The first gap of a non-separable two-dimensional optical lattice, without searching the zone

An atom in the infinite continuum has H = −(∂x² + 0.75∂y²) + V, of period 2π in each coordinate, with

V = −2 C₁ − 2 C₂ + 2.5 C₃ − 2.5 C₄ − 1.5 C₅
C₁ = cos x
C₂ = cos y
C₃ = cos 2x cos y
C₄ = cos x cos 2y
C₅ = cos x cos 3y

All quantities are dimensionless, and Eₙ(k) is the nth Bloch level. Bound Δ = min E₂(k) − max E₁(k).

Bounds are rounded outwards (lower ones down, upper ones up). Percentages and bounds on Δ come from the printed numbers.

First compare with separable potentials. For factors in [−1, 1], a product falls short of 1 by at most the sum of their shortfalls, and is at most the mean of their squares. Both bounds are exact at the origin:

−1 + cos 2x + cos y ≤ C₃ ≤ 1/2 + (1/4) cos 4x + (1/4) cos 2y
−1 + cos x + cos 2y ≤ C₄ ≤ 1/2 + (1/4) cos 2x + (1/4) cos 4y
−1 + cos x + cos 3y ≤ C₅ ≤ 1/2 + (1/4) cos 2x + (1/4) cos 6y
V ≥ V₋ = −4.5 − 2 cos x + 1.5 cos 2x + 0.5 cos y − 0.625 cos 4y − 0.375 cos 6y
V ≤ V₊ = 5.25 − 6 cos x + 0.625 cos 4x − 2 cos y − 1.875 cos 2y − 1.5 cos 3y

Their bands are sums of one-dimensional bands, whose edges are periodic or antiperiodic levels. Leaving out the constants:

axis | V₋: band 1 starts above | V₋: band 2 starts above | V₊: band 1 ends below
x | −0.854 | −0.087 | −4.291
y | −0.166 | 0.372 | −2.784

So E₁ ≤ 5.25 − 4.291 − 2.784 = −1.825 and, exciting along y, E₂ ≥ −4.5 − 0.854 + 0.372 = −4.982. These bounds overlap, so they don't decide whether there is a gap.

Next put walls at x, y = ±π. Every Bloch state is allowed by free (Neumann) walls, and every state within hard (Dirichlet) walls obeys any Bloch condition. So at all k, E₂ is at least the second free level N₂, and E₁ at most the first hard level D₁. The box's states separate by parity. Term by term V ≥ −(2×1 + 2×1 + 2.5×1 + 2.5×1 + 1.5×1) = −10.5, and subdividing the cell proves V ≥ v = −6.31.

The factor cosⁿ(x/2) vanishes on the walls, and has ⟨−∂x²⟩ = n²/(8n − 4) and ⟨cos hx⟩ = n!²/[(n − h)!(n + h)!]. The product with n = 2 and 8 has kinetic energy 1/3 + 4/5, and ⟨C₁⟩ = 2/3, ⟨C₂⟩ = 8/9, ⟨C₃⟩ = 4/27, ⟨C₄⟩ = 56/135 and ⟨C₅⟩ = 112/495. So D₁ ≤ −2.983.

N₂ is the least of the second all-even free level and the other parities' lowest ones.

In large bases of sines and cosines, Ritz's method and a Schur complement, with V ≥ −6.31 on the omitted functions, give:

walls | first function | its energy | lowest level | second level
free | 1 | 0 | [−3.109, −3.108] | [−0.720, −0.719]
free | sin(y/2) | 1.1875 | [−0.771, −0.770] | –
free | sin(x/2) | 1.25 | [−2.03211, −2.03210] | –
free | sin(x/2) sin(y/2) | 2.4375 | [0.374, 0.375] | –
hard | cos(x/2) cos(y/2) | −1.5625 | [−3.10498, −3.10497] | –

So N₂ ≥ −2.03211, from the sin(x/2) level, D₁ ≤ −3.10497, and Δ ≥ 1.07286. Conversely, E₂ ≤ −2.03210 at k = (1/2, 0) and E₁ ≥ −3.10498 at (1/2, 1/2), so Δ ≤ 1.07288. Reflected in the walls, a box's states are Bloch states, and here the walls lose nothing within the precision. Smaller bases, with at least one function for each level, fall short of that upper bound on Δ as follows.

kinetic energy up to | free functions | N₂ ≥ | D₁ ≤ | Δ ≥ | relative shortfall | time
1 | 7 | −5.55 | −1.56 | −3.99 | 472% | 17 ms
2.5 | 13 | −4.65 | −2.46 | −2.19 | 304% | 31 ms
5 | 24 | −3.04 | −2.85 | −0.19 | 118% | 18 ms
10 | 44 | −2.075 | −3.049 | 0.974 | 9.2% | 22 ms
20 | 82 | −2.0334 | −3.1013 | 1.0679 | 0.46% | 30 ms
40 | 159 | −2.03211 | −3.10494 | 1.07283 | 0.0047% | 32 ms

Moving one pair of walls to 0 and 2π gives N₂ ≥ −3.106 and D₁ ≤ −2.032 for x; N₂ ≥ −3.109 and D₁ ≤ −0.765 for y. Each of these fails to separate the bands.